The Hartree–Fock weight in SF₂, from energy moments

SF₂ lies in the yz plane, with z pointing from S along the bisector of its two equal bonds. It has S–F = 1.62 Å and ∠FSF = 100°. Ĥ is the Coulomb Hamiltonian of 20 electrons (14 more are frozen) in 12 orbitals: 5a₁² 3b₂² 6a₁² 4b₂² 2b₁² 7a₁² 1a₂² 5b₂² 8a₁² 3b₁² of Hartree–Fock (RHF) in cc-pVDZ, and the 2 virtual combinations closest to the STO-3G space. Its rounded integrals define a finite-basis problem, not the continuum one. Energies are in mEh, with totals counted from E(RHF) = −596.333 Eh. The Fock levels are 5a₁ −1658 (85% on F), 3b₂ −1621 (94% on F), 6a₁ −986 (60% on S), 4b₂ −755 (80% on F), 2b₁ −734, 7a₁ −734, 1a₂ −693 (100% on F), 5b₂ −658 (100% on F), 8a₁ −595 (54% on F), 3b₁ −404 (84% on S), 6b₂ 224 (74% on S) and 9a₁ 247 (65% on S). Percentages are uncertified weights of orbitals on sets of like atoms and, below, of vectors in excitations i → a of the RHF determinant (only the largest are listed).

ψ is the lowest of 480 ¹A₁ states (in C₂v), with energy E₀. Bound w = |⟨Φ|ψ⟩|², for the RHF determinant Φ, from its Lanczos coefficients a_k (diagonal) and b_k, which encode its energy moments, and a sharp floor under the second level. Bounds are rounded outwards. Widths are taken from the printed bounds; other table entries, intermediate steps and diagnostics use unrounded values.

As exceptions, (V/D)², the share of the variance and the share of the slack come from the printed numbers.

The second ¹A₁ level (58% 5b₂ → 6b₂), rounded down, is β = 363. A verified Cholesky factorization of Ĥ − β plus a rank-one term proves that only ψ lies below it (this step needs the whole matrix, and is not timed below). So w is Φ's whole weight below 363. These are the heaviest excitations in ψ, each with the norm V and mean energy D of its part of ĤΦ, and the first-order weight (V/D)² (all uncertified):
excitation | coupling V | energy D | (V/D)² | weight in ψ
4b₂ 8a₁ → 6b₂ 9a₁ | 101 | 1332 | 0.0057 | 0.0071
8a₁² → 6b₂² | 76 | 1020 | 0.0056 | 0.0045
5b₂ 8a₁ → 6b₂ 9a₁ | 74 | 1162 | 0.0041 | 0.0039
4b₂² → 6b₂² | 81 | 1467 | 0.0030 | 0.0030
8a₁² → 9a₁² | 59 | 1069 | 0.0030 | 0.0024

Their V² make up 35% of the variance, b₁² = 299.01². With a₁ = 0, Cantelli's inequality gives w ≥ 363²/(363² + 299.01²) ≈ 0.595. Next, a₂ = 1819.91, so the Ritz values are 909.955 ∓ √(909.955² + 299.01²) = −47.87 and 1867.78. As E₀ is below the first, averaging (Ĥ − 1867.78)² in Φ gives w ≤ (299.01² + 1867.78²)/1915.65² ≈ 0.976 (Gauss). For the other side, the pivots of the Lanczos matrix minus β start from d₁ = −363, with d₂ = 1819.91 − 363 + 299.01²/363 = 1703.2. Closing the chain with a* = β + b₂²/d₂ = 363 + 813.58²/1703.2 = 751.6 makes β an eigenvalue, with the levels −80.9, 363 and 2289.4 (Gauss–Radau) and the lowest eigenvector (1, −0.2704, 0.2643). No spectrum with these moments has less weight below β (Chebyshev–Markov–Stieltjes), so w ≥ 1/(1 + 0.2704² + 0.2643²) ≈ 0.874.

Repeating this for 10 steps (2 ms to find a_k and b_k), the lowest levels also enclose E₀ (Lehmann, Ritz). The last column uses the uncertified w = 0.95843:
k | a_k | b_k | d_k | a* | E₀ ≥ | E₀ ≤ | w ≥ | w ≤ | width/(1 − w)
1 | 0 | 299 | −363 | 117 | −246.3 | 0 | 0.595 | 1 | 9.7
2 | 1820 | 814 | 1703 | 752 | −80.9 | −47.8 | 0.874 | 0.976 | 2.5
3 | 2654 | 1172 | 1902 | 1085 | −61.9 | −54.8 | 0.936 | 0.965 | 0.70
4 | 3681 | 1880 | 2596 | 1724 | −58.3 | −56.1 | 0.951 | 0.962 | 0.26
5 | 3667 | 1860 | 1943 | 2144 | −57.48 | −56.65 | 0.9552 | 0.9599 | 0.11
6 | 4589 | 1513 | 2444 | 1299 | −57.10 | −56.86 | 0.9574 | 0.9590 | 0.038
7 | 3295 | 1595 | 1996 | 1638 | −56.999 | −56.925 | 0.95809 | 0.95866 | 0.014
8 | 3953 | 1821 | 2315 | 1795 | −56.969 | −56.943 | 0.95832 | 0.95855 | 0.0055
9 | 3450 | 1640 | 1655 | 1989 | −56.9606 | −56.9511 | 0.958392 | 0.958484 | 0.0022
10 | 3734 | 1545 | 1746 | 1731 | −56.9577 | −56.9543 | 0.958420 | 0.958456 | 0.00087

At k = 3, 77% of the slack is in the lower bound, whose spectrum puts 0.039 at 363. The true second level has 9.3×10⁻⁵, and the heaviest excited levels have 0.0041 at 644 (51% 4b₂ → 6b₂), 0.0038 at 763 (36% 6a₁ → 9a₁) and 0.0025 at 1512 (7.8% 5b₂² 8a₁ → 6b₂² 9a₁), uncertified. Lowering β to 153 or 27 would leave w ≥ 0.876 or 0.613. Knowing E₀ = −56.96 would give Eckart's w ≥ 363/419.96 ≈ 0.864, and Gordon's w ≤ 1/(1 + (56.96/299.01)²) ≈ 0.965, and then [0.945, 0.961] at k = 2, [0.9557, 0.9592] at k = 3 and [0.9574, 0.9587] at k = 4.

Varying ∠FSF, with new orbitals each time:
∠FSF | b₁ | a₂ | b₂ | β | w ≥ (Cantelli) | w at k = 2 | w later | heaviest excitation
90° | 297 | 1813 | 805 | 331 | 0.554 | [0.863, 0.976] | [0.9576, 0.9594] at k = 6 | 0.75% 4b₂ 8a₁ → 6b₂ 9a₁
100° | 299 | 1820 | 814 | 363 | 0.595 | [0.874, 0.976] | [0.9552, 0.9599] at k = 5 | 0.71% 4b₂ 8a₁ → 6b₂ 9a₁
120° | 303 | 1814 | 847 | 302 | 0.498 | [0.834, 0.975] | [0.9530, 0.9556] at k = 6 | 0.69% 4b₂ 8a₁ → 9a₁ 6b₂
140° | 305 | 1813 | 906 | 186 | 0.270 | [0.694, 0.974] | [0.9449, 0.9487] at k = 7 | 0.72% 5b₂ 8a₁ → 9a₁ 6b₂
160° | 305 | 1838 | 992 | 53 | 0.029 | [0.279, 0.975] | [0.9332, 0.9376] at k = 10 | 1.1% 5b₂ 8a₁ → 9a₁ 6b₂